Which solvable potential comes closest to the isochrone potential?

In the continuum in three dimensions, H = −½∇² + V(r) (ħ = 1, unit mass), with V(r) = −20/(1 + √(1 + r²)). With n radial nodes, bound the levels (n = 0, ℓ = 0), (n = 0, ℓ = 1), (n = 1, ℓ = 0) and (n = 2, ℓ = 0) by pointwise comparison with solvable potentials. Errors, in brackets, are relative to the binding energy.

Bounds are rounded outwards (lower ones down, upper ones up). Errors and the gap come from the printed numbers.

Let U be V plus the centrifugal term. If U − W ≥ c everywhere, min–max puts each level above c plus W's level, and U − W ≤ c puts it below. Each c is proved in interval arithmetic, for rounded parameters. Only some of the forms tried are listed. On each side the last is the best, leaving aside any that barely improves on a simpler one. Errors are measured from the middle of the node count's interval.

For n = 0, ℓ = 0, U = −20/(1 + √(1 + r²)), and a validated node count gives −7.3571 < E < −7.3570.
- The Coulomb form, W = ½[s(s − 1)/r² − b/r], has the level ½[−b²/(2n + 2s)²]. With s = 1 and b = 2.67: W = −1.335/r and U − W ≥ −7.109, tightest at r ≈ 0.75. Adding ½[−(2.67/2)²] ≈ −0.8911 gives E ≥ −8.01 (8.9%).
- The Pöschl–Teller form, W = ½[α²s(s − 1)/sinh²(αr) − α²b(b + 1) sech²(αr)], has the level ½[−α²(b − s − 2n)²] if b > s + 2n. With α = 0.67, s = 0.99 and b = 4.14: W = −0.002222055/sinh²(0.67r) − 4.77620622 sech²(0.67r) and U − W ≥ −5.15, tightest at r ≈ 0.39 and 1.3. Adding ½[−(0.67·3.15)²] ≈ −2.2271 gives E ≥ −7.378 (0.28%).
- From below, the search found no gain from moving s away from 1 in the Coulomb form.
- The oscillator form, W = ½[s(s − 1)/r² + b²r²], has the level ½[b(4n + 2s + 1)]. With s = 1 and b = 1.58: W = 1.2482r² and U − W ≤ −9.531, tightest at r ≈ 0.97. Adding ½[1.58·3] ≈ 2.370 gives E ≤ −7.16 (2.7%).
- Pöschl–Teller, with α = 0.4, s = 1 and b = 10.6: W = −9.8368 sech²(0.4r) and U − W ≤ 0.138, tightest at r ≈ 0.92. Adding ½[−(0.4·9.6)²] ≈ −7.373 gives E ≤ −7.23 (1.7%).
- From above, the search found no gain from moving s away from 1 in the oscillator form.
The gap is 2.0%. This is how far the two best curves lie from U:
r | 0.24 | 0.51 | 0.9 | 1.4 | 2
probability inside r | 2% | 15% | 50% | 85% | 98%
Pöschl–Teller, below | 0.030 | 0.005 | 0.016 | 0.001 | 0.118
Pöschl–Teller, above | 0.251 | 0.122 | 0.001 | 0.191 | 0.819

For n = 0, ℓ = 1, U = −20/(1 + √(1 + r²)) + 1/r², and a validated node count gives −5.9973 < E < −5.9972.
- Coulomb, with s = 2 and b = 6.65: W = 1/r² − 3.325/r and U − W ≥ −5.036, tightest at r ≈ 1.2. Adding ½[−(6.65/4)²] ≈ −1.382 gives E ≥ −6.42 (7.0%).
- Pöschl–Teller, with α = 0.57, s = 1.94 and b = 5.12: W = 0.29624382/sinh²(0.57r) − 5.09027328 sech²(0.57r) and U − W ≥ −4.3758, tightest at r ≈ 0.77 and 1.7. Adding ½[−(0.57·3.18)²] ≈ −1.6428 gives E ≥ −6.019 (0.36%).
- Oscillator, with s = 2 and b = 1.24: W = 1/r² + 0.7688r² and U − W ≤ −8.858, tightest at r ≈ 1.4. Adding ½[1.24·5] ≈ 3.100 gives E ≤ −5.75 (4.1%).
- Pöschl–Teller, with α = 0.34, s = 2 and b = 12.1: W = 0.1156/sinh²(0.34r) − 9.161878 sech²(0.34r) and U − W ≤ 0.049, tightest at r ≈ 1.4. Adding ½[−(0.34·10.1)²] ≈ −5.896 gives E ≤ −5.84 (2.6%).
- The trigonometric Rosen–Morse form, W = ½[s(s − 1)α²/sin²(αr) − bα cot(αr)], has the level ½[−b²/(2n + 2s)² + α²(n + s)²] inside a wall at π/α. With α = 0.62, s = 2.76 and b = 9.36: W = 0.93363072/sin²(0.62r) − 2.9016 cot(0.62r) and U − W ≤ −5.9669, tightest at r ≈ 0.80 and 1.8. Adding ½[1.7112² − (9.36/5.52)²] ≈ 0.0265 gives E ≤ −5.940 (0.95%).

For n = 1, ℓ = 0, U = −20/(1 + √(1 + r²)), and a validated node count gives −5.1716 < E < −5.1715.
- Coulomb, with s = 1 and b = 6.67: W = −3.335/r and U − W ≥ −5.028, tightest at r ≈ 1.2. Adding ½[−(6.67/4)²] ≈ −1.390 gives E ≥ −6.42 (24%).
- Pöschl–Teller, with α = 0.55, s = 0.97 and b = 5.63: W = −0.004401375/sinh²(0.55r) − 5.645693625 sech²(0.55r) and U − W ≥ −4.1587, tightest at r ≈ 0.40 and 2.2. Adding ½[−(0.55·2.66)²] ≈ −1.0702 gives E ≥ −5.229 (1.1%).
- Oscillator, with s = 1 and b = 0.964: W = 0.464648r² and U − W ≤ −8.032, tightest at r ≈ 1.9. Adding ½[0.964·7] ≈ 3.374 gives E ≤ −4.65 (10%).
- Pöschl–Teller, with α = 0.3, s = 1 and b = 13.4: W = −8.6832 sech²(0.3r) and U − W ≤ 0.038, tightest at r ≈ 1.7 and ∞. Adding ½[−(0.3·10.4)²] ≈ −4.867 gives E ≤ −4.82 (6.8%).
- Trigonometric Rosen–Morse, with α = 0.65, s = 1.8 and b = 6.82: W = 0.3042/sin²(0.65r) − 2.2165 cot(0.65r) and U − W ≤ −5.835, tightest at r ≈ 0.46 and 2.4. Adding ½[1.82² − (6.82/5.6)²] ≈ 0.915 gives E ≤ −4.92 (4.9%).

For n = 2, ℓ = 0, U = −20/(1 + √(1 + r²)), and a validated node count gives −3.836 < E < −3.835.
- Coulomb, with s = 1 and b = 10.8: W = −5.4/r and U − W ≥ −3.555, tightest at r ≈ 1.6. Adding ½[−(10.8/6)²] ≈ −1.620 gives E ≥ −5.18 (35%).
- Pöschl–Teller, with α = 0.45, s = 0.95 and b = 7.45: W = −0.004809375/sinh²(0.45r) − 6.373940625 sech²(0.45r) and U − W ≥ −3.312, tightest at r ≈ 0.40 and 3.3. Adding ½[−(0.45·2.5)²] ≈ −0.633 gives E ≥ −3.95 (3.0%).
- Oscillator, with s = 1 and b = 0.592: W = 0.175232r² and U − W ≤ −6.38, tightest at r ≈ 3.1. Adding ½[0.592·11] ≈ 3.256 gives E ≤ −3.12 (19%).
- Pöschl–Teller, with α = 0.23, s = 1 and b = 16.3: W = −7.4586355 sech²(0.23r) and U − W ≤ 0.036, tightest at r ≈ 2.6 and ∞. Adding ½[−(0.23·11.3)²] ≈ −3.377 gives E ≤ −3.34 (13%).
- Trigonometric Rosen–Morse, with α = 0.4, s = 2.21 and b = 10.8: W = 0.213928/sin²(0.4r) − 2.16 cot(0.4r) and U − W ≤ −4.156, tightest at r ≈ 0.55 and 3.6. Adding ½[1.684² − (10.8/8.42)²] ≈ 0.595 gives E ≤ −3.56 (7.2%).

By these comparisons, the step from (n = 0, ℓ = 1) up to (n = 1, ℓ = 0) is between 0.71 and 1.10, which proves their order.